Moment hierarchy for the spin-1 Heisenberg model on the Shastry–Sutherland lattice, J = (−1, 1)

Spins 1 sit on the infinite Shastry–Sutherland lattice (a square lattice with orthogonal diagonal dimers, equivalent to the tiling 3².4.3.4). Its 2D cell has four sites (A1 to A4), and A2(−1,0) is A2 shifted by (−1,0) cells. Each cell's ten bonds form two symmetry classes:
class 1, J₁ = −1: A1–A2, A1–A2(−1,0), A1–A3, A1–A3(0,1), A2–A4, A2–A4(0,1), A3–A4, A3–A4(−1,0) (making a connected net)
class 2, J₂ = 1: A1–A4(−1,1), A2–A3 (making dimers)
H = Σ J Sᵢ·Sⱼ counts each bond once, with ħ = 1. Bound the ground-state energy per site, e.

Bounds and proved ranges are rounded outwards (lower ends down, upper ends up), and a tiny safety margin can shift even round values. Gaps and percentages come from the printed numbers.

Let c₁, c₂ be the means of ⟨S·S⟩ over each class. Then e = −2c₁ + 0.5 c₂. Squares give a first bound. Their four-spin terms cancel by S×S = iS, and an unbonded pair is given its extreme S·S.
Let S be A1's spin, and L₁ the sum over A2, A2(−1,0), A3, A3(0,1) and L₂ the spin of A4(−1,1). For U = −4.1 S + 0.9 L₁ − L₂ + iS×(−0.9 L₁ + L₂) and V = 4.1 + S·(−0.9 L₁ + L₂),
  0 ≤ U†·U + V² = 50.43 − 24.57 S·L₁ + 21.6 S·L₂ + 2.43 L₁² − 5.4 L₁·L₂ + 3L₂².
On average S·L₁ = 4c₁, S·L₂ = c₂, L₁² ≤ 18 + 2c₂, L₁·L₂ ≥ −4 + 2c₁ and L₂² = 2, so −109.08 c₁ + 26.46 c₂ ≥ −121.77.
Multiplying by 0.01834 gives e ≥ −2.23327 + R, with the remainder R = 0.00053 c₁ + 0.01473 c₂ (rounded away from zero). Since c₁ ≥ −2 and c₂ ≥ −2, R ≥ −0.03052. So e ≥ −2.2638.

Any state bounds e from above. These repeat a unit along the given cell vectors, perhaps with commuting or disjoint gates on top, so that interval arithmetic can evaluate them on the infinite lattice.
optimized unit | repeated by | e ≤
four unentangled spins | (1,0) (0,1) | −1.4999
four spins with 10 commuting gates exp(−iθSᶻSᶻ), one a bond, in local axes | (1,0) (0,1) | −1.4999
one 8-site cluster | (1,1) (1,−1) | −1.4999
one 8-site cluster joined by two 3-site and one 2-site gate | (1,1) (1,−1) | −1.4999

The matrix ⟨P†Q⟩ over any list of operators is positive semidefinite in every state. A ground state averaged over symmetries keeps its energy, so entries can be equated under translations and 8 point operations, and many vanish or coincide by spin symmetries and time reversal. Optimizing over the remaining entries, or moments, is a semidefinite program, whose dual certificate is verified in interval arithmetic. The list is centred on A1, with 1 included, and reach is the sum of an operator's sites' distances from the centre, in bonds. For example, with A1, A2, A4(−1,1) as sites 0 to 2, the matrix's real part, summed over components, includes
P \ Q | S₀ | S₁ | S₂ | iS₀×S₁ | iS₀×S₂
S₀ | 2 | c₁ | c₂ | −c₁ | −c₂
S₁ | c₁ | 2 | ⟨S₁·S₂⟩ | c₁ | 0
S₂ | c₂ | ⟨S₁·S₂⟩ | 2 | 0 | c₂
iS₀×S₁ | −c₁ | c₁ | 0 | 4 − c₁ − ⟨(S₀·S₁)²⟩ | 2⟨S₁·S₂⟩ − Re⟨(S₀·S₁)(S₀·S₂)⟩
iS₀×S₂ | −c₂ | 0 | c₂ | 2⟨S₁·S₂⟩ − Re⟨(S₀·S₁)(S₀·S₂)⟩ | 4 − c₂ − ⟨(S₀·S₂)²⟩

rung | operators added (how many) | moments | e ≥ | relative gap to −1.4999 | uncertified c₁, c₂ | seconds
1 | Sᵢ to reach 1 (6) | 6 | −3.0001 | 100% | 2.00, 1.99 | <0.1
2 | Sᵢ to reach 4 (54) | 65 | −3.0001 | 100% | 2.00, 2.00 | <0.1
3 | Sᵢ·Sⱼ on bonds to reach 4 (31) | 135 | −3.0001 | 100% | 2.00, 2.00 | <0.1
4 | Sᵢ×Sⱼ on bonds to reach 5 (54) | 373 | −1.5531 | 3.5% | 0.78, 0.03 | 0.3
5 | rank-2 SᵢSⱼ on bonds to reach 4 (31) | 373 | −1.5531 | 3.5% | 0.78, 0.03 | 0.3
6 | products of spins two steps apart to reach 2 (54) | 897 | −1.5361 | 2.4% | 0.80, 0.14 | 1
7 | three-spin products to reach 2 (40) | 1324 | −1.5048 | 0.33% | 0.84, 0.35 | 2
8 | Sᵢ·Sⱼ on bonds to reach 8 (114); Sᵢ×Sⱼ on bonds to reach 8 (114); rank-2 SᵢSⱼ on bonds to reach 8 (114); products of spins two steps apart to reach 5 (303); three-spin products to reach 4 (168) | 6922 | −1.5011 | 0.080% | 0.90, 0.59 | 110
Rank 2 is the symmetric traceless part of the tensor product, and pairs two steps apart get all three products. Three-spin products live on connected triples, as Sᵢ(Sⱼ·Sₖ) and Sᵢ·(Sⱼ×Sₖ). The levels of a bond require −c₁ ≥ −1, but rungs 1, 2 and 3 have −2.00, −2.00 and −2.00. Rung 4 has −0.78.

Starting from rung 7's −1.5048, each group of operators is either dropped or extended by one shell, and the extensions' gains were used to choose rung 8:
operators | e ≥ if dropped | next reach (how many) | moments | e ≥ if extended
Sᵢ | −1.5213 | 5 (81) | 1685 | −1.5048
Sᵢ·Sⱼ on bonds | −1.5077 | 5 (54) | 1463 | −1.5047
Sᵢ×Sⱼ on bonds | −1.5635 | 6 (66) | 1476 | −1.5047
rank-2 SᵢSⱼ on bonds | −1.5048 | 5 (54) | 1463 | −1.5048
products of spins two steps apart | −1.5108 | 3 (108) | 1647 | −1.5039
three-spin products | −1.5361 | 3 (100) | 2046 | −1.5021
Dropping Sᵢ×Sⱼ on bonds costs most, 0.0587 or 1198% of that rung's gap. Of the extensions that were run, that of three-spin products gains most, 0.0027 or 55% of that rung's gap.

Rung 8 raises the −2.2638 worked out above to −1.5011, with a separate certificate that isn't printed. So −1.5011 ≤ e ≤ −1.4999. Diagonalizing 12 sites with periods (1,1) (1,−2) gives an uncertified −1.5000. Minimizing and maximizing a mean under rung 7 and e ≤ −1.4999 bounds it too.
symmetry-averaged mean | rung 8, uncertified | best trial state | proved range
c₁ | 0.897 | 1.000 | ≥ 0.735
c₂ | 0.585 | 1.000 | ≥ −0.058
S·S on A1–A4(−1,0) (2 steps) | 0.807 | not run | ≥ 0.526
S·S on A1–A4 (2 steps) | 0.996 | not run | ≥ 0.943
S·S on A1–A2(0,−1) (3 steps) | 0.904 | not run | ≥ 0.681
S·S on A1–A1(1,1) (3 steps) | 0.674 | not run | ≥ −0.045
S·S on A1–A4(1,1) (4 steps) | 0.670 | not run | not run

At other values of J₂, rung 7 and a state with commuting gates, its repeating unit and angles chosen afresh for each row, give these bounds, beside the rung's uncertified means:
J₂ | e ≥ | e ≤ | relative gap | c₁ | c₂ | S·S on A1–A4(−1,0)
0.25 | −1.8751 | −1.8749 | 0.011% | 1.00 | 1.00 | 1.00
0.5 | −1.7501 | −1.7499 | 0.011% | 1.00 | 1.00 | 1.00
0.75 | −1.6251 | −1.6249 | 0.012% | 1.00 | 1.00 | 1.00
1.25 | −1.5397 | −1.4434 | 6.7% | 0.56 | −0.68 | 0.31
1.5 | −1.6602 | −1.4880 | 12% | 0.38 | −1.20 | 0.15
2 | −2.0334 | −1.7761 | 14% | 0.16 | −1.72 | 0.02